Necessary and sufficient conditions for the well 1/(1 + r²)³ to bind

In the continuum in three dimensions, H = −∇² − g v(r) (ħ = 1, mass ½), with v(r) = 1/(1 + r²)³. For angular momenta ℓ = 0, 1, 3, 4, 5, 7 and 8, bound the coupling at which the first bound state appears.

Bounds and their coefficients are rounded outwards (lower bounds down, sufficient couplings up). The table of lower bounds and the errors come from the printed numbers.

With t = ln r and λ = ℓ + ½, a sector binds exactly when some w(t), which stands for √r times the radial function, has ∫(w′² + λ²w²) dt < g∫q w² dt, where q = r²v. Hölder's inequality and the sharp Sobolev inequality on the line then require g^p I(p) ≥ C(2λ)^(2p−1), with I(p) = ∫q^p dt and C = p^p Γ(p)²/((p − 1)^(p−1) Γ(2p)) (Glaser–Martin–Grosse–Thirring). p = 1 is Bargmann's condition.

I(1) = ∫ r/(1 + r²)³ dr = 1/4 = 0.25, so g ≥ 8λ
I(5/4) = ∫ r^(3/2)/(1 + r²)^(15/4) dr ≈ 0.136211, so g ≥ 12.705λ^(6/5)
I(3/2) = ∫ r²/(1 + r²)^(9/2) dr = 8/105 ≈ 0.0761905, so g ≥ 14.209λ^(4/3)
I(2) = ∫ r³/(1 + r²)⁶ dr = 1/40 = 0.025, so g ≥ 14.605λ^(3/2)
I(3) = ∫ r⁵/(1 + r²)⁹ dr = 1/336 ≈ 0.00297619, so g ≥ 13.424λ^(5/3)
I(4) = ∫ r⁷/(1 + r²)¹² dr = 1/2640 ≈ 0.000378788, so g ≥ 12.299λ^(7/4)
I(6) = ∫ r¹¹/(1 + r²)¹⁸ dr = 1/148512 ≈ 6.73346×10⁻⁶, so g ≥ 10.857λ^(11/6)
p → ∞ is Hardy's bound. q peaks at r ≈ 0.707, where dq/dr = −2r(2r² − 1)/(1 + r²)⁴ vanishes, and q ≤ 4/27 gives g ≥ 27λ²/4.

The resulting lower bounds on g are:
ℓ | p = 1 | 5/4 | 3/2 | 2 | 3 | 4 | 6 | ∞
0 | 4.00 | 5.53 | 5.638 | 5.16 | 4.22 | 3.65 | 3.04 | 1.68
1 | 12.0 | 20.6 | 24.3 | 26.83 | 26.38 | 25.0 | 22.8 | 15.1
3 | 28.0 | 57.1 | 75.5 | 95.6 | 108.3 | 110.15 | 107.9 | 82.6
4 | 36.0 | 77.2 | 105 | 139 | 164.6 | 170.9 | 171.10 | 136
5 | 44.0 | 98.2 | 137 | 188 | 230 | 242.9 | 247.19 | 204
7 | 60.0 | 142 | 208 | 299 | 385 | 418 | 436.5 | 379
8 | 68.0 | 165 | 246 | 361 | 475 | 520 | 549.0 | 487

As v never rises, the s wave also needs √g ∫√v dr ≥ π/2 (Calogero–Cohn), and ∫√v dr = 1 gives g ≥ 2.46. Martin's s-wave condition is g² ∫v dr ∫r²v dr ≥ 1. Here ∫v dr = 3π/16 ≈ 0.589049 and ∫r²v dr = π/16 ≈ 0.196350, so g ≥ 2.94.

Any trial w gives a sufficient coupling, the left side's integral over the right's. Calogero's has a kink at r = R, and the Sobolev optimizers are smooth.
ℓ = 0: √min(r/R, R/r) with R = 0.66 gives 1/0.15402, or 6.50. √sech(ln(r/0.65)) gives (3π/8)/0.207403, or 5.681.
ℓ = 1: min(r/R, R/r)^(3/2) with R = 0.69 gives 3/0.082080, or 36.6. sech(3 ln(r/0.67)/2) gives 4/0.147152, or 27.19.
ℓ = 3: min(r/R, R/r)^(7/2) with R = 0.7 gives 7/0.040365, or 174. sech³(7 ln(r/0.69)/6) gives (64/5)/0.116114, or 110.237.
ℓ = 4: min(r/R, R/r)^(9/2) with R = 0.7 gives 9/0.031944, or 282. sech³(3 ln(r/0.69)/2) gives (576/35)/0.0952659, or 172.75.
ℓ = 5: min(r/R, R/r)^(11/2) with R = 0.7 gives 11/0.026383, or 417. sech⁵(11 ln(r/0.69)/10) gives (512/21)/0.0985444, or 247.411.
ℓ = 7: min(r/R, R/r)^(15/2) with R = 0.71 gives 15/0.019527, or 769. sech⁸(15 ln(r/0.69)/16) gives (98304/2431)/0.0919974, or 439.6.
ℓ = 8: min(r/R, R/r)^(17/2) with R = 0.71 gives 17/0.017273, or 985. sech⁸(17 ln(r/0.7)/16) gives (32768/715)/0.0826488, or 554.51.

A validated node count gives the true thresholds, and relative errors are measured from the middle of its interval. The table has them for the better upper bound and for the best finite p above. Its last columns share out the latter's loss, unless that is negligible, between the two inequalities, in the true state (uncertified).
ℓ | between | upper bound's error | p | its error | Hölder's share | Sobolev's
0 | 5.6681 and 5.6682 | 0.23% | 3/2 | 0.53% | 73% | 27%
1 | 27.053 and 27.054 | 0.50% | 2 | 0.83% | 63% | 37%
3 | 110.2117 and 110.2118 | 0.023% | 4 | 0.056% | 74% | 26%
4 | 172.022 and 172.023 | 0.42% | 6 | 0.54% | 55% | 45%
5 | 247.3280 and 247.3281 | 0.034% | 6 | 0.056% | 62% | 38%
7 | 438.43 and 438.44 | 0.27% | 6 | 0.44% | 54% | 46%
8 | 554.230 and 554.231 | 0.050% | 6 | 0.94% | 54% | 46%